A particle in a polyiamond of 23 triangles

·· ·· ·· ▼A ▲B ▼C ▲D ·· ·· ··
▼E ▲F ▼G ▲H ▼I ▲J ▼K ▲L ▼M ▲N
▲O ▼P ▲Q ▼R ·· ▼S ▲T ▼U ▲V ▼W

These equilateral triangles of side 1 are joined along their common edges. Bound the lowest eigenvalue λ₁ of the continuum −∇² with hard walls. Where is the particle?

Bounds are rounded outwards (lower ones down, upper ones up), and the tabulated levels μ are rounded down. Gaps come from the printed bounds.

The area is 23√3/4, so Faber–Krahn gives λ₁ ≥ 1.824. Along the three lattice directions, chord lengths ℓ are at most (5, 3, 3) in I; (5, 3, 2) in H, J, K and L; (3, 3, 2) in B, C, S, T, U and V. Each chord costs at least π²/ℓ², |∇ψ|² is 2/3 of the three squared derivatives' sum, and no triangle, listed or not, has a smaller Σ1/ℓ² than the first, so λ₁ ≥ (2π²/3)(1/25 + 1/9 + 1/9) ≥ 1.725.

Crouzeix–Raviart functions are linear on each triangle and match only at edge midpoints. Their lowest level μ obeys μu = 16u − 4s, where s sums u over the other edges of an edge's two triangles. By Collatz–Wielandt, the largest s/u for any positive u on the 26 inner edges bounds μ from below:

edge | u | s | s/u ≤
AB | 33 | 40 + 69 = 109 | 3.304
BC | 40 | 33 + 69 + 29 = 131 | 3.275
BI | 69 | 33 + 40 + 70 + 85 = 228 | 3.305
CD | 29 | 40 + 55 = 95 | 3.276
DK | 55 | 29 + 82 + 71 = 182 | 3.310
EF | 12 | 21 + 17 = 38 | 3.167
FG | 21 | 12 + 17 + 39 = 68 | 3.239
FP | 17 | 12 + 21 + 10 + 13 = 56 | 3.295
GH | 39 | 21 + 70 + 38 = 129 | 3.308
HI | 70 | 69 + 39 + 38 + 85 = 231 | 3.300
HR | 38 | 39 + 70 + 16 = 125 | 3.290
IJ | 85 | 69 + 70 + 82 + 60 = 281 | 3.306
JK | 82 | 55 + 85 + 60 + 71 = 271 | 3.305
JS | 60 | 85 + 82 + 29 = 196 | 3.267
KL | 71 | 55 + 82 + 43 + 55 = 235 | 3.310
LM | 43 | 71 + 55 + 16 = 142 | 3.303
LU | 55 | 71 + 43 + 36 + 32 = 182 | 3.310
MN | 16 | 43 + 9 = 52 | 3.250
NW | 9 | 16 + 13 = 29 | 3.223
OP | 10 | 17 + 13 = 30 | 3.000
PQ | 13 | 17 + 10 + 16 = 43 | 3.308
QR | 16 | 38 + 13 = 51 | 3.188
ST | 29 | 60 + 36 = 96 | 3.311
TU | 36 | 55 + 29 + 32 = 116 | 3.223
UV | 32 | 55 + 36 + 13 = 104 | 3.250
VW | 13 | 9 + 32 = 41 | 3.154

So μ ≥ 16 − 4×96/29 = 80/29, from ST. Liu's bound 1/λ₁ ≤ 1/μ + (0.1893h)² allows for what such functions miss on triangles of side h. With h = 1 it gives λ₁ ≥ 2.510. From above, take a continuous piecewise linear ψ with these values on the lattice with h = 1/2, where dots lie on the wall:

             ·   ·   ·   ·   ·
               ·   4   8   8   ·
 ·   ·   ·   ·   ·  10  16  13   ·   ·   ·
   ·   1   2   3   6  14  20  17  11   6   ·
     ·   1   2   3   ·  14  19  18  12   5   ·
   ·   1   1   1   ·   ·  10  12  10   6   ·
 ·   ·   ·   ·   ·       ·   ·   ·   ·   ·

With Σψ² = 3208 and Σψψ′ = 7488 over neighbouring pairs, λ₁ ≤ 32(9624 − 7488)/(9624 + 7488) ≤ 3.995. On finer meshes, the same two methods give:

h | edges | μ | lower | upper | gap/upper | time
1/2 | 121 | 3.275 | 3.181 | 3.981 | 20% | 8 ms
1/4 | 518 | 3.450 | 3.423 | 3.698 | 7.4% | 10 ms
1/8 | 2140 | 3.516 | 3.509 | 3.608 | 2.7% | 30 ms
1/16 | 8696 | 3.541 | 3.539 | 3.577 | 1.1% | 0.3 s (also bounding λ₂ to λ₅)

Given λ₂ ≥ 5.3 from the last mesh, Lehmann–Goerisch with 2093 quartic functions narrows this to 3.55785 ≤ λ₁ ≤ 3.55810.

From the largest down, the probabilities in the best trial state, and in brackets those of the Crouzeix–Raviart eigenvector at h = 1 (both uncertified), are K 17.6% (14.6%), J 17.1% (17.2%), L 13.7% (9.7%), U 10.1% (5.0%), I 9.0% (16.6%), S 5.2% (4.3%), B 5.0% (7.3%), D 4.4% (3.8%), T 4.4% (1.9%), C 3.1% (2.4%), M 2.5% (2.0%), V 2.0% (1.0%) and the other eleven together 5.9% (14.2%).